Building a superpotential for a string-breaking potential for charmonium, one function at a time

In the continuum in three dimensions, H = −0.625∇² + V(r), in GeV and GeV⁻¹, for two quarks of mass 1.6, with V(r) = −0.5/r + 2(1 − e^(−0.1r)). Bound the lowest level E with ℓ = 0 and with ℓ = 1 by factorizing H. Errors are relative to the binding energy below V(∞) = 2.

Bounds are rounded outwards (lower ones down, upper ones up). Errors come from the printed numbers, unless stated otherwise.

For ℓ = 0 and any φ(r), let A = d/dr − 1/r + φ. On reduced radial functions H = 0.625A†A + L, where L = V + 0.625(φ′ + 2φ/r − φ²), so E ≥ inf L (Barta), as A†A ≥ 0. If the solution of Au = 0 has a finite norm and energy, it gives the upper bound ⟨L⟩. Maximizing inf L is a convex problem. Of 27 candidate terms, each step adds the one that does best and can be rounded and proved in interval arithmetic, with near ties going to the shorter formula. A few of the others, picked by rank, are compared with it, using unrounded and uncertified optima. The tables give each step's bounds, L at a few radii, and the time to round and prove the lower bound. Errors are measured from the middle of the node count's interval.

1. Alone, a constant leaves an error of 5.6%. Using 1/(5 + r) instead would make it 1.7 times as large, and using e^(−0.2r) instead would make it 1.9 times as large. With φ = 0.7, L = 0.375/r + 1.69375 − 2e^(−0.1r) ≥ 0.222, tightest at r ≈ 1.5. Here u = r exp(−0.7r).
2. Adding e^(−0.2r) removes 98% of the error. That gain would be 98% as large with r/√(25 + r²), 88% with r e^(−0.04r²) and under 1% with 1/r. With φ = 1.403 − 0.9864e^(−0.2r), L = 1.25375/r + 0.769744375 − 2e^(−0.1r) − 1.233e^(−0.2r)/r + 1.853199e^(−0.2r) − 0.6081156e^(−0.4r) ≥ 0.3138, tightest at r ≈ 1.1 and 3.8. Here u = r exp(−1.403r − 4.932e^(−0.2r)).
3. Adding r/√(1 + r²) removes 87% of the error. That gain would be 88% as large with 1/(2 + r), 82% with r e^(−0.25r²) and under 1% with 1/r. With φ = 1.374 − 0.973e^(−0.2r) + 0.02053r/√(1 + r²), φ′ = 0.1946e^(−0.2r) + 0.02053/(1 + r²)^(3/2) and L ≥ 0.31527, tightest at r ≈ 1.2 and 3.0.

A validated node count gives 0.31549362 < E < 0.31549363.
step | lower | error | upper | error | L(0.3) | L(0.96) | L(1.8) | L(2.9) | L(5) | time
1 | 0.222 | 5.6% | 0.331 | 0.92% | 1.003 | 0.267 | 0.232 | 0.327 | 0.556 | 7 ms
2 | 0.3138 | 0.10% | 0.3154997 | 0.00036% | 0.3433 | 0.3141 | 0.3148 | 0.3145 | 0.3162 | 40 ms
3 | 0.31527 | 0.013% | 0.3154947 | 0.000064% | 0.31546 | 0.31537 | 0.31539 | 0.31528 | 0.31978 | 90 ms

Refitting without one term multiplies the final unrounded error by 390 (a constant), 280 (e^(−0.2r)) and 7.5 (r/√(1 + r²)). At step 2 the dual optimum (uncertified), the lowest-energy distribution that these terms can't rule out, puts probabilities 0.689 and 0.311 at r ≈ 1.09 and 3.77. Its ⟨r⟩ ≈ 1.92 and ⟨V⟩ ≈ −0.0196 compare with the true 1.92 and −0.0160.

For ℓ = 1, L = V + 0.625(φ′ + 4φ/r − φ²).

1. Alone, a constant leaves an error of 5.5%. Using 1/(10 + r) instead would make it 1.5 times as large, and using e^(−0.1r) instead would make it 1.6 times as large. With φ = 0.7, L = 1.25/r + 1.69375 − 2e^(−0.1r) ≥ 0.628, tightest at r ≈ 2.9. Here u = r² exp(−0.7r).
2. Adding e^(−0.2r) removes 99% of the error. That gain would be 97% as large with r/(100 + r²). With φ = 1.237 − 1.0175e^(−0.2r), L = 2.5925/r + 1.043644375 − 2e^(−0.1r) − 2.54375e^(−0.2r)/r + 1.700496875e^(−0.2r) − 0.64706640625e^(−0.4r) ≥ 0.69881, tightest at r ≈ 1.7 and 4.0. Here u = r² exp(−1.237r − 5.0875e^(−0.2r)).
3. Adding r e^(−0.25r²) removes 58% of the error. That gain would be 69% as large with r/√(25 + r²). With φ = 1.248 − 1.0411e^(−0.2r) + 0.0063r e^(−0.25r²), φ′ = 0.20822e^(−0.2r) + 0.00315(2 − r²)e^(−0.25r²) and L ≥ 0.69929, tightest at r ≈ 2.5 and 4.4.

A validated node count gives 0.69963717 < E < 0.69963718.
step | lower | error | upper | error | L(0.9) | L(2.1) | L(3.2) | L(4.6) | L(7) | time
1 | 0.628 | 5.5% | 0.715 | 1.2% | 1.255 | 0.668 | 0.632 | 0.703 | 0.879 | 5 ms
2 | 0.69881 | 0.064% | 0.699648 | 0.00083% | 0.70447 | 0.69907 | 0.69910 | 0.69920 | 0.7112 | 40 ms
3 | 0.69929 | 0.027% | 0.6996420 | 0.00037% | 0.69947 | 0.69938 | 0.69939 | 0.69932 | 0.70738 | 80 ms

At step 3 the dual optimum (uncertified), the lowest-energy distribution that these terms can't rule out, puts probabilities 0.053, 0.460 and 0.487 at r ≈ 0.984, 2.47 and 4.40. Its ⟨r⟩ ≈ 3.33 and ⟨V⟩ ≈ 0.383 compare with the true 3.34 and 0.382.

These factorizations alone put the excitation energy between 0.38379 and 0.38438.